Free energy of a mixed-spin Heisenberg cluster of seven sites

Quantum spins a, c, d, e, g of size 3/2 and b, f of size 1/2 have H = ΣJ S·S′ = a·b + a·e + b·c + b·f + b·g + c·d + d·e + d·f + e·f + f·g. With ħ and Boltzmann's constant 1, bound F = −T ln Z at T = 3.

Bounds are rounded outwards (lower ones down, upper ones up), and the gaps between them come from the printed numbers.

There are 4⁵ × 2² = 4096 states. With X = S(S + 1) = 15/4 and 3/4, the means mₙ of Hⁿ over them are m₁ = 0, m₂ = ΣJ²XX′/3 = (6×(3/4)×(15/4) + 3×(15/4)² + (3/4)²)/3 = 159/8 and, with two triangles, bfg and def, m₃ = (2/3)ΣΠ(JX) − ΣJ³XX′/6 = (2/3)(135/64 + 675/64) − (477/8)/6 = −3/2. Exact integer traces give the next ones as 33027/32, 2715/128, 19909443/256, 23480289/1024.

Adding angular momenta, a·(b + e) ≥ −9/2, c·(b + d) ≥ −9/2, (b·f + b·g + f·g) ≥ −9/4 and (d·e + d·f + e·f) ≥ −15/4, so H ≥ −15. Parallel spins give the ceiling 23/2.

Z/4096 is the mean over the spectrum of φ(x) = exp(−(1/3)x), whose derivatives alternate in sign. A Gauss, Radau or Lobatto rule replaces the spectrum by a few weighted nodes with the same first K moments. It fixes none, one or both of those two ends as nodes, and the others are the roots of an orthogonal polynomial. By Hermite's remainder it overestimates Z if it has a node at −15, and otherwise underestimates it.
K = 2: Radau gives (53/653) φ(−15) + (600/653) φ(53/40) ≈ 12.05 + 0.59, so F ≥ −32.564.
   Radau gives 0.86935 φ(−159/92) + (159/1217) φ(23/2) ≈ 1.54663 + 0.00283, so F ≤ −26.267.
K = 3: Lobatto gives 0.038235 φ(−15) + 0.87785 φ(−33/74) + 0.083913 φ(23/2) ≈ 5.675 + 1.019 + 0.002, so F ≥ −30.658.
   Gauss, from the roots of 424x² + 32x − 8427, gives 0.49577 φ(−4.4960) + 0.5042 φ(4.421) ≈ 2.2189 + 0.1155, so F ≤ −27.496.
K = 4: Radau, from the roots of 115324x² − 263068x − 1931967, gives 0.012878 φ(−15) + 0.60332 φ(−3.1084) + 0.3838 φ(5.389) ≈ 1.9113 + 1.7003 + 0.0637, so F ≥ −28.859.
   Radau, from the roots of 6402x² + 21319x − 91230, gives 0.33764 φ(−5.7909) + 0.6264 φ(2.461) + 0.03599 φ(23/2) ≈ 2.3269 + 0.2758 + 0.0008, so F ≤ −27.823.
K = 5: Lobatto, from the roots of x² + 1.1898x − 15.205, gives 0.006205 φ(−15) + 0.4377 φ(−4.539) + 0.5295 φ(3.350) + 0.02662 φ(23/2) ≈ 0.921 + 1.987 + 0.173 + 0.001, so F ≥ −28.331.
   Gauss, from the roots of x³ − 0.2024x² − 51.94x + 5.523, gives 0.1971 φ(−7.160) + 0.6175 φ(0.1063) + 0.1854 φ(7.256) ≈ 2.144 + 0.596 + 0.017, so F ≤ −27.995.
K = 6: Radau, from the roots of x³ − 3.1363x² − 45.252x + 54.673, gives 0.0027369 φ(−15) + 0.28230 φ(−5.9727) + 0.58206 φ(1.1501) + 0.13290 φ(7.9589) ≈ 0.406 + 2.067 + 0.397 + 0.009, so F ≥ −28.126.
   Radau, from the roots of x³ + 4.555601x² − 36.10015x − 62.27997, gives 0.12574 φ(−8.0720) + 0.5325 φ(−1.529) + 0.325492 φ(5.04559) + 0.01626 φ(23/2) ≈ 1.8536 + 0.8865 + 0.0606 + 0.0004, so F ≤ −28.043.

Twenty traces took 12 s. Gaps are relative to −T ln 4096 − F, which is 3.11 at the last row's midpoint, and K = 11 is skipped.
K | F ≥ | F ≤ | gap
6 | −28.126 | −28.043 | 2.7%
7 | −28.078 | −28.058 | 0.64%
8 | −28.0662 | −28.0621 | 0.13%
9 | −28.06370 | −28.06293 | 0.025%
10 | −28.06324 | −28.06309 | 0.0048%
12 | −28.0631372 | −28.0631340 | 0.00010%
13 | −28.06313509 | −28.06313468 | 1.3×10⁻⁵%
For the lower bound at K = 6, the bond-by-bond floor −39/2 gives −28.198, and the floor −11.69 from a certified diagonalization gives −28.091.

The susceptibility has χT = tr M²e^(−H/T)/Z, with M = ΣSᶻ. The same rules bound that trace, on the spectrum weighted by M², and it is divided by the opposite bound on Z. The mean of M² over all states is ΣX/3 = 27/4, that of M²H is (2/9)ΣJXX′ = 53/4, and higher powers of H give 5251/32, 50423/64, 1278989/128, 34368519/512. With K = 12:
T | F ≥ | F ≤ | χT ≥ | χT ≤
12 | −100.640 | −100.639 | 5.748 | 5.749
6 | −51.540 | −51.539 | 4.939 | 4.940
3 | −28.064 | −28.063 | 3.790 | 3.791
3/2 | −17.799 | −17.795 | 2.60 | 2.62
3/4 | −14.18 | −13.84 | 1.09 | 3.43